The second gap of the optical lattice 8 cos 2x

An atom on the infinite line has H = −d²/dx² + V with V = 8 cos 2x, of period π, in recoil units. Bound the gap between bands 2 and 3.

Bounds are rounded outwards (lower ones down, upper ones up). Percentages, and bounds on the gap for this V, come from the printed numbers.

V is even, so by Floquet theory gap n lies between the levels aₙ and bₙ that grow out of cos nx and sin nx. Here they are a₂ and b₂, of period π. Adding the amplitudes gives V ≥ v = −8.

a₂ is the second level among 1, cos 2x, cos 4x, …, where
V × 1 = 8 cos 2x
V cos 2x = 4 + 4 cos 4x
V cos 4x = 4 cos 2x + 4 cos 6x
Twice the mean of f(H − E)g, for f and g up to cos 4x, is the matrix

  [−2E, 8, 0]
  [8, 4 − E, 4]
  [0, 4, 16 − E]

At E = 6.889 its pivots in Gaussian elimination (exact in sign) are −13.8, 1.76 and −0.000169. As two are negative, min–max gives a₂ < 6.889. On the omitted waves H − E ≥ q² + v − E, where q ≥ 6 is the wave number. So the Schur complement is at least the matrix minus Σ uuᵀ/(q² + v − E), with u each wave's column of couplings. For the lower bound take E = 6.805:

omitted | u | denominator
cos 6x | (0, 0, 4) | 36 − 8 − 6.805 = 21.195

The entries that change are
(3, 3): 9.195 − 16/21.195 ≈ 8.4401

The pivots become −13.6, 1.90 and 0.00762. As only one is negative, a₂ ≥ 6.805.

b₂ is the lowest level among sin 2x, sin 4x, sin 6x, …, where
V sin 2x = 4 sin 4x
V sin 4x = 4 sin 2x + 4 sin 6x
V sin 6x = 4 sin 4x + 4 sin 8x
Up to sin 6x the matrix is

  [4 − E, 4, 0]
  [4, 16 − E, 4]
  [0, 4, 36 − E]

At E = 2.748 its pivots are 1.25, 0.472 and −0.614. As one is negative, b₂ < 2.748. For the lower bound take E = 2.746:

omitted | u | denominator
sin 8x | (0, 0, 4) | 64 − 8 − 2.746 = 53.254

The entries that change are
(3, 3): 33.254 − 16/53.254 ≈ 32.9536

The pivots become 1.25, 0.495 and 0.619. As none is negative, b₂ ≥ 2.746.

So 4.057 ≤ a₂ − b₂ ≤ 4.143. With other numbers of waves in each sector:

waves | b₂ | a₂ | uncertainty/gap | time
2 | [2.733, 2.789] | [5.0, 8.1] | 77% | 2 ms
3 | [2.74683, 2.74723] | [6.805, 6.889] | 2.1% | 2 ms
4 | [2.7468809, 2.7468820] | [6.82897, 6.82968] | 0.017% | 3 ms
5 | [2.74688102, 2.74688103] | [6.8290746, 6.8290767] | 5.2×10⁻⁵% | 3 ms

The gap therefore lies in [4.08219357, 4.08219568]. Against a₂ ≈ 6.82907, the upper bound from three waves, 6.88899, is 0.05992 too high and the lower one, 6.80589, is 0.02318 too low. Aronszajn's projection of V − v on the same waves leaves it 0.00931 too low.

Perturbatively, a₂ − b₂ is about twice the amplitude for scattering from wave number −2 to 2. Keeping only forward steps:
−2 → 0 → 2: 4×4/4 ≈ 4.00
Twice that is about 8.00, which is 1.96 times the true value.

Changing one amplitude:

amplitude of cos 2x | a₂ − b₂
2 | [0.454, 0.455]
4 | [1.50, 1.51]
8 | [4.08, 4.09]
16 | [8.50, 8.51]